# Onsager's bound, improved by the squares of the random-phase approximation: 8 electrons in 6 orbitals of CuCl₂⁻ with its Cu–Cl2 and Cu–Cl3 bonds stretched to 2.80 Å

CuCl₂⁻, linear at the metal, with its Cu–Cl2 and Cu–Cl3 bonds stretched from 2.13 to 2.80 Å. It lies along z. We keep 8 electrons in 6 localized RHF/def2-SVP orbitals, and freeze the other 56. Filled in the mean field: 1 = dxy(Cu), 2 = dx²−y²(Cu), 3 = dyz(Cu), 4 = dxz(Cu). Empty: 5 = outer dxy(Cu), 6 = outer dx²−y²(Cu). Outer orbitals lie beyond the valence shells. The exchange integrals (pq|pq) listed below are rounded up, to keep the repulsion positive.

H = Σ h_pq E_pq + ½ Σ (pq|rs) (E_pq E_rs − δ_qr E_ps), where E_pq = a†_p↑ a_q↑ + a†_p↓ a_q↓. It is defined by these rounded integrals, in millihartree, with h_pq = h_qp and (pq|rs) = (qp|rs) = (rs|pq). Any others are zero.
h11 = −7012, h22 = −7012, h33 = −6935, h44 = −6935, h55 = −3406, h66 = −3406, h15 = 1669, h26 = 1669
(11|11) = 1019, (11|22) = 977, (11|33) = 944, (11|44) = 944, (11|55) = 653, (11|66) = 634, (22|22) = 1019, (22|33) = 944, (22|44) = 944, (22|55) = 634, (22|66) = 653, (33|33) = 1024, (33|44) = 946, (33|55) = 617, (33|66) = 617, (44|44) = 1024, (44|55) = 617, (44|66) = 617, (55|55) = 522, (55|66) = 497, (66|66) = 522
(12|12) = 22, (13|13) = 39, (14|14) = 39, (15|15) = 142, (16|16) = 8, (23|23) = 39, (24|24) = 39, (25|25) = 8, (26|26) = 142, (34|34) = 39, (35|35) = 13, (36|36) = 13, (45|45) = 13, (46|46) = 13, (56|56) = 13
(11|15) = −262, (11|26) = −247, (22|15) = −247, (22|26) = −262, (33|15) = −237, (33|26) = −237, (44|15) = −237, (44|26) = −237, (55|15) = −95, (55|26) = −97, (66|15) = −97, (66|26) = −95
(12|16) = −8, (12|25) = −8, (12|56) = 9, (13|24) = 17, (13|35) = −13, (13|46) = −6, (14|23) = −17, (14|36) = 6, (14|45) = −13, (15|26) = 126, (16|25) = 7, (16|56) = 1, (23|36) = −13, (23|45) = 6, (24|35) = −6, (24|46) = −13, (25|56) = 1, (35|46) = 5, (36|45) = −5

Proved bounds are rounded outwards, the gaps between them come from the printed numbers, and a number after “at most” is rounded up. Means, estimates and other approximate numbers below are rounded one at a time, so a list of them can miss its exact total in the last digit, and one that shows as zero may just be small. The bounds and gains that are used to compare choices come from unrounded coefficients, so a proof with rounded ones can differ from them. Choices that are combined are tuned again together, so their gains do not simply add.

The aim is to bound the lowest energy E of 8 electrons from below, by writing H as nonnegative operators plus a one-electron operator. Write E12 for E_pq with p = 1 and q = 2, n1 = E11, T12 = E12 + E21 and |A|² = A†A.

## The repulsion as a sum of squares

Measure the densities from their mean-field values: δn1 = n1 − 2, δn2 = n2 − 2, δn3 = n3 − 2, δn4 = n4 − 2, δn5 = n5 and δn6 = n6. Let X_pq be δn_p for p = q and T_pq for p < q, and W = ½ Σ (pq|rs) X_pq X_rs, summed over p ≤ q and r ≤ s. Then H − W = Σ h_pq E_pq + J − S. Here J is the mean field's Hartree potential less its Hartree energy, and S = ½ Σ (pr|rq) E_pq is the self-interaction:
J = −30968 + 7768 n1 + 7768 n2 + 7716 n3 + 7716 n4 + 5042 n5 + 5042 n6 − 1966 T15 − 1966 T26
S = 634.5 n1 + 634.5 n2 + 583.5 n3 + 583.5 n4 + 355.5 n5 + 355.5 n6 − 195 T15 − 195 T26

Completing the square in each X in turn (a Cholesky factorization) writes W as a sum of squares of Hermitian operators, whose weights are all positive: δn1 510, δn2 41, δn3 66, δn4 55, δn5 51, δn6 15, T12 11, T13 20, T14 20, T15 11, T16 2.5, T23 16, T24 16, T25 0.90, T26 5.2, T34 20, T35 4.3, T36 4.3, T45 3.8, T46 3.8, T56 2.7. Dropping W, as Onsager did, leaves
H ≥ −30968 + 121.5 n1 + 121.5 n2 + 197.5 n3 + 197.5 n4 + 1280.5 n5 + 1280.5 n6 − 102 T15 − 102 T26
A one-electron operator is least when the lowest eigenvectors of its matrix are filled with two electrons each. Its eigenvalues, rounded down, are 112.5, 112.5, 197.5, 197.5, 1289.4 and 1289.4, so E ≥ −30968 + 2·112.5 + 2·112.5 + 2·197.5 + 2·197.5 = −29728. Here and below, weights and slacks are shown rounded, but the weights' signs and the bounds on the eigenvalues were checked in exact arithmetic.

## A trial state

H is small enough to diagonalize numerically, so we use the ground state and its energy to choose a short trial state, allowing up to seven configurations and 26 determinants in all. For an upper bound, mix these configurations, where |↑022↓2⟩ means a†_1↑ a†_3↑ a†_3↓ a†_4↑ a†_4↓ a†_5↓ a†_6↑ a†_6↓ acting on the vacuum, and so on:
φ1 = |222200⟩
φ2 = |↑↑22↓↓⟩ − |↑↓22↓↑⟩ − |↓↑22↑↓⟩ + |↓↓22↑↑⟩
φ3 = |202202⟩ + |022220⟩
φ4 = |↑022↓2⟩ − |↓022↑2⟩ + |0↑222↓⟩ − |0↓222↑⟩
φ5 = |2↑220↓⟩ − |2↓220↑⟩ + |↑222↓0⟩ − |↓222↑0⟩
The determinant |222200⟩ has the energy −2·7012 − 2·7012 − 2·6935 − 2·6935 + 1019 + 1019 + 1024 + 1024 + 4·977 + 4·944 + 4·944 + 4·944 + 4·944 + 4·946 − 2·22 − 2·39 − 2·39 − 2·39 − 2·39 − 2·39 = −29340. By the Slater–Condon rules, the lower triangle of ⟨φi|H + 29340|φj⟩ is
φ1: 0
φ2: −490, 12418
φ3: 284, −972, 5718
φ4: 0, −2492, 1160, 19796
φ5: −4, −1156, 664, 1548, 6788
Take ψ = 200 φ1 + 8 φ2 − 9 φ3 + φ4 + 2 φ5. Then ⟨ψ|H + 29340|ψ⟩ = −1264230 and ⟨ψ|ψ⟩ = 40438, so E ≤ −29340 − 1264230/40438 ≤ −29371.2.

## Where the slack is

Dropping W treats every X as if it could stay at zero. But in |222200⟩ a transition density T_ia, from an orbital i to an emptier orbital a, has ⟨T_ia²⟩ = n_i − n_a, so the loss should be near ½ Σ (n_i − n_a)(ia|ia) = 142 + 8 + 8 + 142 + 13 + 13 + 13 + 13 = 352. The bounds are in fact about 356.8 apart, of which ⟨W⟩ in ψ is 302.5, and 54.2 is the one-electron operator's mean in ψ above its minimum. Rounding accounts for the remaining 0.1.

## Squares that nearly vanish on the ground state

The de-excitation E_ia gives zero on the mean-field state, so a square built around it wastes little. With a little T_ia added, w E_ia + c T_ia = (w + c) E_ia + c E_ai has the form of an annihilation operator of the random-phase approximation. For any C = Σ c_pq X_pq and w > 0,
|w E_ia + C|²/w = w E_ai E_ia + ½ (T_ia C + C T_ia) + C²/w + ½ [E_ai − E_ia, C].
The two middle terms come out of W. The commutator is a one-electron operator, by [E_pq, E_rs] = δ_qr E_ps − δ_ps E_rq. The first term has to be paid for by the gap between the two orbitals' levels, which are the coefficients of n_i and n_a in the bound on H above. The operator E_ai E_ia is at most 2, and vanishes if a is empty or i is full, so for any split w = u + v with u, v ≥ 0,
2u (2 − n_i) + 2v n_a − w E_ai E_ia ≥ 0.
Subtracting this from H raises level i by 2u and lowers level a by 2v. For an estimate take C = c T_ia alone. It uses up the term ½ K T_ia² of W, where K = (ia|ia), when c + c²/w = K/2, and its commutator c (n_a − n_i) then gains c for each electron that i has more than a. The levels meet when 2w + 2c reaches their gap Δ, which gives c = KΔ/(2K + 2Δ).

| excitation i → a | K | Δ | c | w | estimated gain |
| --- | --- | --- | --- | --- | --- |
| 1 → 5 | 142 | 1159 | 63.3 | 516 | 127 |
| 1 → 6 | 8 | 1159 | 4 | 576 | 8 |
| 2 → 5 | 8 | 1159 | 4 | 576 | 8 |
| 2 → 6 | 142 | 1159 | 63.3 | 516 | 127 |
| 3 → 5 | 13 | 1083 | 6.4 | 535 | 13 |
| 3 → 6 | 13 | 1083 | 6.4 | 535 | 13 |
| 4 → 5 | 13 | 1083 | 6.4 | 535 | 13 |
| 4 → 6 | 13 | 1083 | 6.4 | 535 | 13 |

Excitations that share an orbital have to share its distance from the Fermi level, so begin with the best set that share none, leaving out any that gains under a tenth as much as the largest. That is 1 → 5 and 2 → 6, for an estimated gain of 254. Once T_ia² is used up, W can stay positive only if its other terms with T_ia go too. So each further X_pq enters C with about (ia|pq)/(1 + 2c/w), less whatever any other squares already take of that coupling. Since all the levels have to fit around one Fermi level, we take w and its split into u and v from a numerical optimization of every coefficient, and then tune them to suit this rule for C.

For 1 → 5 take u = 120 and v = 240:
480 − 240 n1 + 480 n5 − 360 E51E15 ≥ 0
|360 E15 + C15|²/360 ≥ 0, with C15 = 55.8 T15 − 169 δn1 − 154 δn2 − 150 δn3 − 150 δn4 − 60 δn5 − 62 δn6 + 48.1 T26
½ [E51 − E15, C15] = −55.8 n1 + 55.8 n5 − 54.5 T15

For 2 → 6 take u = 120 and v = 240:
480 − 240 n2 + 480 n6 − 360 E62E26 ≥ 0
|360 E26 + C26|²/360 ≥ 0, with C26 = 55.8 T26 − 154 δn1 − 169 δn2 − 150 δn3 − 150 δn4 − 62 δn5 − 60 δn6 + 48.1 T15
½ [E62 − E26, C26] = −55.8 n2 + 55.8 n6 − 54.5 T26

Subtract all these nonnegative operators from H. An exact Cholesky factorization confirms that what remains of W is still a sum of squares. Its terms in the T_ia² are roughly
0.12 T15² + 4.0 T16² + 4.0 T25² + 0.12 T26² + 6.5 T35² + 6.5 T36² + 6.5 T45² + 6.5 T46²
Dropping it leaves
H ≥ −31928 + 417.3 n1 + 417.3 n2 + 197.5 n3 + 197.5 n4 + 744.7 n5 + 744.7 n6 − 47.5 T15 − 47.5 T26
Its eigenvalues, rounded down, are 197.5, 197.5, 410.5, 410.5, 751.4 and 751.4, so E ≥ −31928 + 2·197.5 + 2·197.5 + 2·410.5 + 2·410.5 = −29496.

The lower bound is at most 124.8 below the upper bound. Evaluating each nonnegative part in ψ shows where that slack lies.

| part | slack |
| --- | --- |
| the bound on E51E15 | 1.5 |
| the square for 1 → 5 | 8.5 |
| the bound on E62E26 | 1.5 |
| the square for 2 → 6 | 8.5 |
| what remains of W | 73.7 |
| the one-electron part | 31.1 |

## What to add next

- A square for another excitation takes its exchange integral out of W, but competes for the same gaps.
- The bound on E_ai E_ia is loose when both electrons have moved from i to a. Squares of pair operators can put that slack to use. A plain square leaves a loss of K − 2c = K²/(K + Δ), which is roughly twice the pair's true correlation energy, so they should win back about half of that.
- Any sum q of the δn is an integer, so q(q + 1) ≥ 0 and q(q − 1) ≥ 0. Subtracting a multiple of the first spends some of W to lower those orbitals' levels, and of the second to raise them, which can leave more room for u and v.
- A leftover term in T_ia lets the one-electron part mix i and a without paying any repulsion. Centring the squares on another density adds that density's potential, which can cancel the term.

With every coefficient optimized numerically, the inequalities used so far would give about −29492.7. The table has a selection of candidates. Of the other excitations, we try only the five with the largest estimated gains. The last column is how much each candidate would add to that, optimized in the same way (computed, not proved).

| candidate | evidence | gain |
| --- | --- | --- |
| a square for 1 → 6 | what remains of W's T16² term is 8 in ψ, and level 6 is now 327 above level 1 | 7.0 |
| a square for 3 → 5 | what remains of W's T35² term is 13 in ψ, and level 5 is now 547 above level 3 | 16.6 |
| a square for 3 → 6 | what remains of W's T36² term is 13 in ψ, and level 6 is now 547 above level 3 | 16.6 |
| a square for 4 → 5 | what remains of W's T45² term is 13 in ψ, and level 5 is now 547 above level 4 | 16.6 |
| a square for 4 → 6 | what remains of W's T46² term is 13 in ψ, and level 6 is now 547 above level 4 | 16.6 |
| pair squares for 1 → 5 | ½ K²/(K + Δ) ≈ 7.7 | 9.3 |
| pair squares for 2 → 6 | ½ K²/(K + Δ) ≈ 7.7 | 9.3 |
| a downward shift of levels 1 and 5 | now at 417 and 745 | 0.0 |
| an upward shift of levels 1 and 5 | now at 417 and 745 | 0.0 |
| new centres | T15 has the coefficient −48, and level 5 is now 327 above level 1 | 35.1 |

Go through the best candidates in order of gain, keeping each that still adds enough to those already kept, up to three now and two more in a second and last round. What counts as enough is set afresh in each round, from its best gain and the distance to the upper bound. Take new centres, a square for 3 → 5 and a square for 3 → 6, for a bound of about −29431.6.

After that the others would add: a square for 1 → 6, 6.2; a square for 4 → 5, 12.9; a square for 4 → 6, 12.9; pair squares for 1 → 5, 5.4; pair squares for 2 → 6, 5.4; a downward shift of levels 1 and 5, 0.0; an upward shift of levels 1 and 5, 0.0.

Take a square for 4 → 5 and a square for 4 → 6 as well, for a bound of about −29406.0.

## The improved proof

Start again from Onsager's form of H, with new weights and with operators D in place of the C. The weights are found as before, and the D follow the same rule as the C. With that rule and the rounding, the proof can fall short of the optimized bound.

For 1 → 5 take u = 524 and v = 0:
2096 − 1048 n1 − 524 E51E15 ≥ 0
|524 E15 + D15|²/524 ≥ 0, with D15 = 59.2 T15 − 186 δn1 − 172 δn2 − 167 δn3 − 167 δn4 − 67 δn5 − 68 δn6 + 51.4 T26
½ [E51 − E15, D15] = −59.2 n1 + 59.2 n5 − 59.5 T15

For 2 → 6 take u = 524 and v = 0:
2096 − 1048 n2 − 524 E62E26 ≥ 0
|524 E26 + D26|²/524 ≥ 0, with D26 = 59.2 T26 − 172 δn1 − 186 δn2 − 167 δn3 − 167 δn4 − 68 δn5 − 67 δn6 + 51.4 T15
½ [E62 − E26, D26] = −59.2 n2 + 59.2 n6 − 59.5 T26

For 3 → 5 take u = 254 and v = 0:
1016 − 508 n3 − 254 E53E35 ≥ 0
|254 E35 + D35|²/254 ≥ 0, with D35 = 6.2 T35 − 12 T13 − 5 T24 + 2.4 T46
½ [E53 − E35, D35] = −6.2 n3 + 6.2 n5 − 6 T15

For 3 → 6 take u = 254 and v = 0:
1016 − 508 n3 − 254 E63E36 ≥ 0
|254 E36 + D36|²/254 ≥ 0, with D36 = 6.3 T36 + 5 T14 − 12 T23 − 2.4 T45
½ [E63 − E36, D36] = −6.3 n3 + 6.3 n6 − 6 T26

For 4 → 5 take u = 254 and v = 0:
1016 − 508 n4 − 254 E54E45 ≥ 0
|254 E45 + D45|²/254 ≥ 0, with D45 = 6.2 T45 − 12 T14 + 5 T23 − 2.4 T36
½ [E54 − E45, D45] = −6.2 n4 + 6.2 n5 − 6 T15

For 4 → 6 take u = 254 and v = 0:
1016 − 508 n4 − 254 E64E46 ≥ 0
|254 E46 + D46|²/254 ≥ 0, with D46 = 6.3 T46 − 5 T13 − 12 T24 + 2.4 T35
½ [E64 − E46, D46] = −6.3 n4 + 6.3 n6 − 6 T26

To recentre, replace each X by X − x in the D and in what remains of W, and each E_ia in its square by E_ia − x_ia/2. These squares stay nonnegative, and the commutators don't change. The x are tuned numerically along with the weights, and x_ia tends to have the opposite sign to the leftover coefficient of T_ia:
−0.02 for δn1, −0.02 for δn2, 0.02 for δn5, 0.04 for T15, 0.04 for T26
The old squares minus the new ones is linear in the X, and joins the one-electron part. It is Σ (pq|rs) x_pq (X_rs − ½ x_rs) + ½ Σ w x_ia (T_ia − ½ x_ia). That comes to
365.2632 − 47.22 n1 − 47.6 n2 − 44.38 n3 − 44.38 n4 − 22.98 n5 − 23.48 n6 + 29.48 T15 + 29.44 T26

Subtract all these nonnegative operators from H. An exact Cholesky factorization confirms that what remains of W is still a sum of squares. Its terms in the T_ia² are roughly
0.070 T15² + 4.0 T16² + 4.0 T25² + 0.070 T26² + 0.13 T35² + 0.021 T36² + 0.13 T45² + 0.021 T46²
Dropping it leaves
H ≥ −38858.7368 + 1181.48 n1 + 1181.1 n2 + 1181.62 n3 + 1181.62 n4 + 1185.92 n5 + 1185.22 n6 − 1.02 T15 − 1.06 T26
Its eigenvalues, rounded down, are 1180.8, 1181.2, 1181.6, 1181.6, 1185.4 and 1186.1, so E ≥ −38858.7368 + 2·1180.8 + 2·1181.2 + 2·1181.6 + 2·1181.6 = −29408.3368.

The lower bound is at most 37.2 below the upper bound. Evaluating each nonnegative part in ψ shows where that slack lies.

| part | slack |
| --- | --- |
| the bound on E51E15 | 2.2 |
| the square for 1 → 5 | 4.0 |
| the bound on E62E26 | 2.2 |
| the square for 2 → 6 | 4.0 |
| the bound on E53E35 | 0.0 |
| the square for 3 → 5 | 0.4 |
| the bound on E63E36 | 0.0 |
| the square for 3 → 6 | 0.4 |
| the bound on E54E45 | 0.0 |
| the square for 4 → 5 | 0.4 |
| the bound on E64E46 | 0.0 |
| the square for 4 → 6 | 0.4 |
| what remains of W | 22.1 |
| the one-electron part | 1.3 |
| rounding of the total and of the rows above | −0.2 |

## Result

So, rounding outwards, −29408.4 ≤ E ≤ −29371.2 is proved for this Hamiltonian. The window is 37.2 millihartree wide, against the 31.2 by which the upper bound lies below the mean-field determinant. Diagonalizing in floating point gives E ≈ −29371.8, which isn't part of the proof.

# The same method for 6 electrons in 6 orbitals of [CH₂=N···CH₃···H]⁻ with C1 1.51 Å from N and 3.25 Å from H9

The reacting complex [CH₂=N···CH₃···H]⁻, with C1 1.51 Å from N and 3.25 Å from H9, in a straight line. Bond lengths in Å: C1–H3, C1–H4 1.08. We keep 6 electrons in 6 delocalized RHF/def2-SVP orbitals, named by their main parts, and freeze the other 20. Filled in the mean field: 1 = σ(C1–H3) + σ(C1–H4), 2 = σ(C1–H3) − σ(C1–H4), 3 = s(H9). Empty: 4 = σ*(C1–N), 5 = σ*(C1–H3) + σ*(C1–H4), 6 = σ*(C1–H3) − σ*(C1–H4). The exchange integrals (pq|pq) listed below are rounded up, to keep the repulsion positive.

H = Σ h_pq E_pq + ½ Σ (pq|rs) (E_pq E_rs − δ_qr E_ps), where E_pq = a†_p↑ a_q↑ + a†_p↓ a_q↓. It is defined by these rounded integrals, in millihartree, with h_pq = h_qp and (pq|rs) = (qp|rs) = (rs|pq). Any others are zero.
h11 = −2516, h22 = −2221, h33 = −1174, h44 = −1309, h55 = −1497, h66 = −1453, h13 = 32, h14 = 71, h15 = −225, h26 = −105, h34 = 17, h35 = 26, h45 = 84
(11|11) = 610, (11|22) = 539, (11|33) = 177, (11|44) = 441, (11|55) = 554, (11|66) = 518, (22|22) = 533, (22|33) = 169, (22|44) = 437, (22|55) = 501, (22|66) = 521, (33|33) = 482, (33|44) = 151, (33|55) = 174, (33|66) = 169, (44|44) = 631, (44|55) = 429, (44|66) = 459, (55|55) = 539, (55|66) = 502, (66|66) = 546
(12|12) = 148, (13|13) = 2, (14|14) = 32, (15|15) = 111, (16|16) = 53, (23|23) = 1, (24|24) = 19, (25|25) = 65, (26|26) = 114, (34|34) = 3, (35|35) = 3, (36|36) = 1, (45|45) = 32, (46|46) = 22, (56|56) = 106
(11|13) = −16, (11|14) = −20, (11|15) = 85, (11|26) = 19, (11|34) = −10, (11|35) = −14, (11|45) = −27, (22|13) = −14, (22|14) = −3, (22|15) = 43, (22|26) = 39, (22|34) = −11, (22|35) = −12, (22|45) = −17, (33|13) = 7, (33|14) = −12, (33|26) = −6, (33|34) = 23, (33|35) = 21, (33|45) = −5, (44|13) = −13, (44|14) = 14, (44|15) = 102, (44|26) = 109, (44|34) = −19, (44|35) = −13, (44|45) = 23, (55|13) = −14, (55|14) = −13, (55|15) = 69, (55|26) = 12, (55|34) = −9, (55|35) = −14, (55|45) = −21, (66|13) = −13, (66|14) = −2, (66|15) = 45, (66|26) = 55, (66|34) = −11, (66|35) = −12, (66|45) = −15
(12|16) = −39, (12|23) = −6, (12|24) = 21, (12|25) = −54, (12|36) = −3, (12|46) = 15, (12|56) = 112, (13|14) = −1, (13|15) = −6, (13|26) = −4, (13|34) = 1, (13|35) = 1, (14|15) = −11, (14|26) = 3, (14|34) = −2, (14|35) = 1, (14|45) = 27, (15|26) = 79, (15|34) = −2, (15|35) = −6, (15|45) = −5, (16|24) = 1, (16|25) = 53, (16|36) = −1, (16|46) = 8, (16|56) = −46, (23|24) = −2, (23|46) = −1, (23|56) = −4, (24|25) = −5, (24|36) = −1, (24|46) = 17, (24|56) = 15, (25|46) = 3, (25|56) = −59, (26|34) = −3, (26|35) = −3, (26|45) = 4, (34|35) = 2, (34|45) = −2, (36|46) = −1, (36|56) = −3, (46|56) = 8

The aim is to bound the lowest energy E of 6 electrons from below, by writing H as nonnegative operators plus a one-electron operator.

## The repulsion as a sum of squares

Measure the densities from their mean-field values: δn1 = n1 − 2, δn2 = n2 − 2, δn3 = n3 − 2, δn4 = n4, δn5 = n5 and δn6 = n6. Then H − W = Σ h_pq E_pq + J − S.
J = −6790 + 2652 n1 + 2482 n2 + 1656 n3 + 2058 n4 + 2458 n5 + 2416 n6 − 46 T13 − 70 T14 + 256 T15 + 104 T26 + 4 T34 − 10 T35 − 98 T45
S = 478 n1 + 440 n2 + 246 n3 + 369.5 n4 + 428 n5 + 421 n6 − 12 T13 + 9.5 T14 + 41 T15 + 6.5 T26 − 2 T35 − 2 T45

Completing the square in each X in turn (a Cholesky factorization) writes W as a sum of squares of Hermitian operators, whose weights are all positive: δn1 305, δn2 28, δn3 214, δn4 136, δn5 16, δn6 12, T12 74, T13 0.62, T14 12, T15 27, T16 21, T23 0.35, T24 6.9, T25 4.0, T26 0.82, T34 0.30, T35 0.29, T36 0.39, T45 1.0, T46 2.1, T56 5.7. Dropping W, as Onsager did, leaves
H ≥ −6790 − 342 n1 − 179 n2 + 236 n3 + 379.5 n4 + 533 n5 + 542 n6 − 2 T13 − 8.5 T14 − 10 T15 − 7.5 T26 + 21 T34 + 18 T35 − 12 T45
Its eigenvalues, rounded down, are −342.3, −179.1, 231.7, 382, 534.9 and 542, so E ≥ −6790 − 2·342.3 − 2·179.1 + 2·231.7 = −7369.4.

## A trial state

H is small enough to diagonalize numerically, so we use the ground state and its energy to choose a short trial state, allowing up to seven configurations and 26 determinants in all. For an upper bound, mix these configurations, where |↑↓20↑↓⟩ means a†_1↑ a†_2↓ a†_3↑ a†_3↓ a†_5↑ a†_6↓ acting on the vacuum, and so on:
φ1 = |222000⟩
φ2 = |↑↓20↑↓⟩ − |↑↓20↓↑⟩ − |↓↑20↑↓⟩ + |↓↑20↓↑⟩
φ3 = |202002⟩
φ4 = |022020⟩
φ5 = |202020⟩
φ6 = |022002⟩
φ7 = |022200⟩
The determinant |222000⟩ has the energy −2·2516 − 2·2221 − 2·1174 + 610 + 533 + 482 + 4·539 + 4·177 + 4·169 − 2·148 − 2·2 − 2·1 = −6959. By the Slater–Condon rules, the lower triangle of ⟨φi|H + 6959|φj⟩ is
φ1: 0
φ2: −264, 7978
φ3: 114, 290, 1655
φ4: 111, 290, 0, 1967
φ5: 65, 342, 106, 148, 1604
φ6: 53, 342, 148, 106, 0, 2028
φ7: 32, 0, 0, 32, 0, 22, 2179
Take ψ = 100 φ1 + 4 φ2 − 7 φ3 − 6 φ4 − 4 φ5 − 2 φ6 − φ7. Then ⟨ψ|H + 6959|ψ⟩ = −294466 and ⟨ψ|ψ⟩ = 10170, so E ≤ −6959 − 294466/10170 ≤ −6987.9.

## Where the slack is

Dropping W treats every X as if it could stay at zero. But in |222000⟩ a transition density T_ia, from an orbital i to an emptier orbital a, has ⟨T_ia²⟩ = n_i − n_a, so the loss should be near ½ Σ (n_i − n_a)(ia|ia) = 32 + 111 + 53 + 19 + 65 + 114 + 3 + 3 + 1 = 401. The bounds are in fact about 381.5 apart, of which ⟨W⟩ in ψ is 345.8, and 35.7 is the one-electron operator's mean in ψ above its minimum.

## Squares that nearly vanish on the ground state

| excitation i → a | K | Δ | c | w | estimated gain |
| --- | --- | --- | --- | --- | --- |
| 1 → 4 | 32 | 721.5 | 15.3 | 345 | 31 |
| 1 → 5 | 111 | 875 | 49.3 | 388 | 99 |
| 1 → 6 | 53 | 884 | 25 | 417 | 50 |
| 2 → 4 | 19 | 558.5 | 9 | 270 | 18 |
| 2 → 5 | 65 | 712 | 30 | 326 | 60 |
| 2 → 6 | 114 | 721 | 49.2 | 311 | 98 |
| 3 → 4 | 3 | 143.5 | 1.5 | 70 | 3 |
| 3 → 5 | 3 | 297 | 1.5 | 147 | 3 |
| 3 → 6 | 1 | 306 | 0.5 | 153 | 1 |

Excitations that share an orbital have to share its distance from the Fermi level, so begin with the best set that share none, leaving out any that gains under a tenth as much as the largest. That is 1 → 5 and 2 → 6, for an estimated gain of 197. Once T_ia² is used up, W can stay positive only if its other terms with T_ia go too. So each further X_pq enters C with about (ia|pq)/(1 + 2c/w), less whatever any other squares already take of that coupling.

For 1 → 5 take u = 270 and v = 2:
1080 − 540 n1 + 4 n5 − 272 E51E15 ≥ 0
|272 E15 + C15|²/272 ≥ 0, with C15 = 44.6 T15 + 63 δn1 + 28 δn2 + δn3 + 65 δn4 + 52 δn5 + 28 δn6 − 4 T13 − 9 T14 + 28.3 T26 − T34 − 4 T35 − 4 T45
½ [E51 − E15, C15] = −44.6 n1 + 44.6 n5 + 2 T13 + 2 T14 + 5.5 T15 − 2 T35 − 4.5 T45

For 2 → 6 take u = 220 and v = 85:
880 − 440 n2 + 170 n6 − 305 E62E26 ≥ 0
|305 E26 + C26|²/305 ≥ 0, with C26 = 46.5 T26 + 4 δn1 + 25 δn2 − 5 δn3 + 73 δn4 + δn5 + 38 δn6 − 2 T13 + 4 T14 + 31.7 T15 − 2 T34 − 2 T35 + 4 T45
½ [E62 − E26, C26] = −46.5 n2 + 46.5 n6 − 6.5 T26

Subtract all these nonnegative operators from H. An exact Cholesky factorization confirms that what remains of W is still a sum of squares. Its terms in the T_ia² are roughly
16 T14² + 0.29 T15² + 27 T16² + 9.5 T24² + 33 T25² + 0.47 T26² + 1.5 T34² + 1.4 T35² + 0.50 T36²
Dropping it leaves
H ≥ −8750 + 242.6 n1 + 307.5 n2 + 236 n3 + 379.5 n4 + 484.4 n5 + 325.5 n6 − 4 T13 − 10.5 T14 − 15.5 T15 − T26 + 21 T34 + 20 T35 − 7.5 T45
Its eigenvalues, rounded down, are 231.1, 240.8, 307.4, 325.5, 383.2 and 487.2, so E ≥ −8750 + 2·231.1 + 2·240.8 + 2·307.4 = −7191.4.

The lower bound is at most 203.5 below the upper bound.

| part | slack |
| --- | --- |
| the bound on E51E15 | 5.0 |
| the square for 1 → 5 | 6.6 |
| the bound on E62E26 | 7.3 |
| the square for 2 → 6 | 4.7 |
| what remains of W | 161.9 |
| the one-electron part | 17.8 |
| rounding of the total and of the rows above | 0.2 |

## What to add next

With every coefficient optimized numerically, the inequalities used so far would give about −7189.6. The table has a selection of candidates. Of the other excitations, we try only the five with the largest estimated gains. The last column is how much each candidate would add to that, optimized in the same way (computed, not proved).

| candidate | evidence | gain |
| --- | --- | --- |
| a square for 1 → 4 | what remains of W's T14² term is 30 in ψ, and level 4 is now 137 above level 1 | 28.1 |
| a square for 1 → 6 | what remains of W's T16² term is 50 in ψ, and level 6 is now 83 above level 1 | 31.6 |
| a square for 2 → 4 | what remains of W's T24² term is 19 in ψ, and level 4 is now 72 above level 2 | 10.3 |
| a square for 2 → 5 | what remains of W's T25² term is 59 in ψ, and level 5 is now 177 above level 2 | 38.5 |
| a square for 3 → 5 | what remains of W's T35² term is 3 in ψ, and level 5 is now 248 above level 3 | 6.7 |
| pair squares for 1 → 5 | ½ K²/(K + Δ) ≈ 6.2 | 5.4 |
| pair squares for 2 → 6 | ½ K²/(K + Δ) ≈ 7.8 | 5.8 |
| a downward shift of level 2 | now at 308 | 0.0 |
| an upward shift of level 6 | now at 326 | 0.0 |
| new centres | T34 has the coefficient 21, and level 4 is now 144 above level 3 | 8.1 |

Take a square for 2 → 5, a square for 1 → 6 and a square for 1 → 4, for a bound of about −7092.5.

After that the others would add: a square for 2 → 4, 14.1; a square for 3 → 5, 6.8; pair squares for 1 → 5, 6.7; pair squares for 2 → 6, 7.7; a downward shift of level 2, 0.0; an upward shift of level 6, 0.1; new centres, 8.2.

Take a square for 2 → 4 as well, for a bound of about −7078.4.

## The improved proof

Start again from Onsager's form of H, with new weights and with operators D in place of the C.

For 1 → 5 take u = 160 and v = 1:
640 − 320 n1 + 2 n5 − 161 E51E15 ≥ 0
|161 E15 + D15|²/161 ≥ 0, with D15 = 40.7 T15 + 55.6 δn1 + 24.1 δn2 + 0.4 δn3 + 55.4 δn4 + 45.8 δn5 + 23.1 δn6 − 3.6 T13 − 5.9 T14 + 25.2 T26 − T34 − 3.7 T35 − 3.1 T45
½ [E51 − E15, D15] = −40.7 n1 + 40.7 n5 + 1.85 T13 + 1.55 T14 + 4.9 T15 − 1.8 T35 − 2.95 T45

For 2 → 6 take u = 120 and v = 57:
480 − 240 n2 + 114 n6 − 177 E62E26 ≥ 0
|177 E26 + D26|²/177 ≥ 0, with D26 = 42.7 T26 + 1.3 δn1 + 21.2 δn2 − 4 δn3 + 61.6 δn4 − 1.5 δn5 + 32.2 δn6 − 1.9 T13 + 2.5 T14 + 27.7 T15 − 1.8 T34 − 1.3 T35 + 3 T45
½ [E62 − E26, D26] = −42.7 n2 + 42.7 n6 − 5.5 T26

For 2 → 5 take u = 69 and v = 38:
276 − 138 n2 + 76 n5 − 107 E52E25 ≥ 0
|107 E25 + D25|²/107 ≥ 0, with D25 = 23.8 T25 − 31.8 T12 + 19.6 T16 − 0.1 T23 − 2.9 T24 + 0.2 T36 + 1.2 T46 − 34.3 T56
½ [E52 − E25, D25] = −23.8 n2 + 23.8 n5 − 15.9 T15 + 17.15 T26 − 0.05 T35 − 1.45 T45

For 1 → 6 take u = 89 and v = 7:
356 − 178 n1 + 14 n6 − 96 E61E16 ≥ 0
|96 E16 + D16|²/96 ≥ 0, with D16 = 19 T16 − 19.8 T12 + 1.1 T24 + 17.6 T25 − 0.7 T36 + 5.2 T46 − 24 T56
½ [E61 − E16, D16] = −19 n1 + 19 n6 + 0.35 T13 − 2.6 T14 + 12 T15 − 9.9 T26

For 1 → 4 take u = 55 and v = 0:
220 − 110 n1 − 55 E41E14 ≥ 0
|55 E14 + D14|²/55 ≥ 0, with D14 = 12.7 T14 − 10.9 δn1 − 1.3 δn2 − 8.1 δn3 + 11.1 δn4 − 6.6 δn5 − 0.8 δn6 − 0.8 T13 − 2 T15 + 0.8 T26 − 1.4 T34 + 0.5 T35 + 18.2 T45
½ [E41 − E14, D14] = −12.7 n1 + 12.7 n4 + 0.7 T13 − 11 T14 − 9.1 T15 − 0.4 T34 − T45

For 2 → 4 take u = 28 and v = 0:
112 − 56 n2 − 28 E42E24 ≥ 0
|28 E24 + D24|²/28 ≥ 0, with D24 = 7.4 T24 + 12.9 T12 + 0.3 T16 − 1.3 T23 − 0.8 T25 − 0.6 T36 + 11.1 T46 + 8.9 T56
½ [E42 − E24, D24] = −7.4 n2 + 7.4 n4 + 6.45 T14 − 5.55 T26 − 0.65 T34 − 0.4 T45

Subtract all these nonnegative operators from H. An exact Cholesky factorization confirms that what remains of W is still a sum of squares. Its terms in the T_ia² are roughly
0.12 T14² + 0.10 T15² + 0.15 T16² + 0.053 T24² + 0.16 T25² + 0.043 T26² + 1.4 T34² + 1.4 T35² + 0.48 T36²
Dropping it leaves
H ≥ −8874 + 338.4 n1 + 328.9 n2 + 236 n3 + 359.4 n4 + 390.5 n5 + 352.3 n6 − 4.9 T13 − 2.9 T14 − 1.9 T15 − 3.7 T26 + 22.05 T34 + 19.85 T35 − 6.2 T45
Its eigenvalues, rounded down, are 229.3, 328.3, 337.8, 352.8, 363.5 and 393.4, so E ≥ −8874 + 2·229.3 + 2·328.3 + 2·337.8 = −7083.2.

The lower bound is at most 95.3 below the upper bound.

| part | slack |
| --- | --- |
| the bound on E51E15 | 3.0 |
| the square for 1 → 5 | 13.1 |
| the bound on E62E26 | 4.2 |
| the square for 2 → 6 | 11.4 |
| the bound on E52E25 | 3.2 |
| the square for 2 → 5 | 9.7 |
| the bound on E61E16 | 2.4 |
| the square for 1 → 6 | 8.5 |
| the bound on E41E14 | 1.6 |
| the square for 1 → 4 | 5.6 |
| the bound on E42E24 | 1.1 |
| the square for 2 → 4 | 4.1 |
| what remains of W | 10.3 |
| the one-electron part | 17.1 |

## Result

So −7083.2 ≤ E ≤ −6987.9 is proved for this Hamiltonian. The window is 95.3 millihartree wide, against the 28.9 by which the upper bound lies below the mean-field determinant. Diagonalizing in floating point gives E ≈ −6989.1, which isn't part of the proof.